Where the heavier nuclei go in HeH₅⁶⁺ as a piece of the body-centred cubic lattice

Sites 1–6 are fixed at (0,2,1), (1,1,0), (1,1,2), (1,1,4), (2,0,1) and (2,2,3), in units of 1.8/√3. Arrangement I has He on 1; II has He on 2; III has He on 3; IV has He on 4; V has He on 6. The other sites hold protons. An electron in ℝ³ has H = −½Δ − Σ Zᵢ/rᵢ in atomic units, Zᵢ being the 6 charges and rᵢ its distances to them. How do I, II, III, IV and V rank by the ground energy E, and by E + U with the nuclear repulsion U?

Bounds are rounded outwards (lower ones down, upper ones up). Differences and the percentage come from the printed bounds.

First, each one's point group, its repulsion, and the upper bound from an atomic orbital exp(−Zᵢrᵢ) on the best site:
I (C₁): U = 8/1.8 + 2/√4.32 + 5/√8.64 + 4/√11.88 + 1/√17.28 is in [8.50880, 8.50881]. Site 1 feels the potential 2/1.8 + 2/2.94 + 1/3.45 ≈ 2.08, and gives E ≤ −4.07.
II (Cs): U = 8/1.8 + 3/√4.32 + 3/√8.64 + 4/√11.88 + 2/√17.28 is in [8.55008, 8.55009]. Site 2 feels the potential 2/1.8 + 1/2.08 + 1/3.45 + 1/4.16 ≈ 2.12, and gives E ≤ −4.11.
III (Cs): U = 9/1.8 + 4/√4.32 + 3/√8.64 + 3/√11.88 + 1/√17.28 is in [9.05607, 9.05608]. Site 3 feels the potential 3/1.8 + 2/2.08 ≈ 2.63, and gives E ≤ −4.62.
IV (Cs): U = 7/1.8 + 3/√4.32 + 3/√8.64 + 5/√11.88 + 2/√17.28 is in [8.28465, 8.28466]. Site 4 feels the potential 1/1.8 + 1/2.08 + 2/3.45 + 1/4.16 ≈ 1.86, and gives E ≤ −3.85.
V (Cs): U = 8/1.8 + 2/√4.32 + 5/√8.64 + 4/√11.88 + 1/√17.28 is in [8.50880, 8.50881]. Site 6 feels the potential 2/1.8 + 2/2.94 + 1/3.45 ≈ 2.08, and gives E ≤ −4.07.

By Lieb's monotonicity theorem, E can't fall if none of the 15 distances shrinks. No matching of equal nuclei does that for any two of I, II, III, IV and V.

Write E = −k²/2. Relative to −½Δ + k²/2, each k/rᵢ has the eigenvalue 1/n on the nth shell of Sturmians (hydrogen orbitals with exponent k) about its site. Raising these to 1/(N+1) past shell N can only strengthen the attraction, and dropping them only weaken it, so finite matrices enclose E (Birman–Schwinger). The table has these enclosures, and how many of the 10 pairs they order.
N | I | II | III | IV | V | by E | by E+U | time
2 | [−6.73, −2.57] | [−6.73, −2.62] | [−6.74, −2.77] | [−6.73, −2.45] | [−6.73, −2.55] | 0 | 0 | 70 ms
4 | [−4.75, −3.60] | [−4.80, −3.62] | [−4.95, −4.10] | [−4.68, −3.39] | [−4.75, −3.58] | 0 | 0 | 0.1 s
6 | [−4.35, −3.98] | [−4.40, −3.96] | [−4.74, −4.51] | [−4.19, −3.73] | [−4.34, −3.96] | 4 | 0 | 0.3 s
8 | [−4.26, −4.09] | [−4.30, −4.10] | [−4.686, −4.586] | [−4.06, −3.84] | [−4.25, −4.07] | 7 | 0 | 1.7 s

N = 8 leaves open I/II, I/V, II/V in E, and I/II, I/III, I/IV, I/V, II/III, II/IV, II/V, III/IV, III/V, IV/V in E + U. The ground state is invariant under its point group, and the same shells give a floor ρ under the second invariant level. So an invariant Gaussian trial function with variance σ² has Temple's E ≥ ⟨H⟩ − σ²/(ρ − ⟨H⟩).
I: 678 functions (15 s) give E ≤ ⟨H⟩ ≤ −4.188531 and σ² ≤ 0.000136; with ρ = −3.46, E(I) ≥ −4.188531 − 0.000136/0.728531 ≥ −4.18872.
II: 441 functions (12 s) give E ≤ ⟨H⟩ ≤ −4.218666 and σ² ≤ 0.000157; with ρ = −3.46, E(II) ≥ −4.218666 − 0.000157/0.758666 ≥ −4.21888.
III: 441 functions (11 s) give E ≤ ⟨H⟩ ≤ −4.645570 and σ² ≤ 0.000145; with ρ = −3.27, E(III) ≥ −4.645570 − 0.000145/1.37557 ≥ −4.64568.
IV: 441 functions (12 s) give E ≤ ⟨H⟩ ≤ −3.964330 and σ² ≤ 0.000125; with ρ = −3.49, E(IV) ≥ −3.964330 − 0.000125/0.47433 ≥ −3.96460.
V: 441 functions (11 s) give E ≤ ⟨H⟩ ≤ −4.174875 and σ² ≤ 0.000116; with ρ = −3.48, E(V) ≥ −4.174875 − 0.000116/0.694875 ≥ −4.17505.

With the best bounds above, the differences in E are II − III in [0.42669, 0.42702], I − II in [0.02994, 0.03035], V − I in [0.01348, 0.01385] and IV − V in [0.21027, 0.21072]. So III < II < I < V < IV. The widest enclosure is 0.040% of the least difference between III and IV, 0.68097. The differences in E + U are IV − I in [−0.00023, 0.00025], II − IV in [0.01087, 0.01138], V − II in [0.00232, 0.00274] and III − V in [0.07645, 0.07676]. It leaves I against IV undecided. II beats V although its nuclei repel more.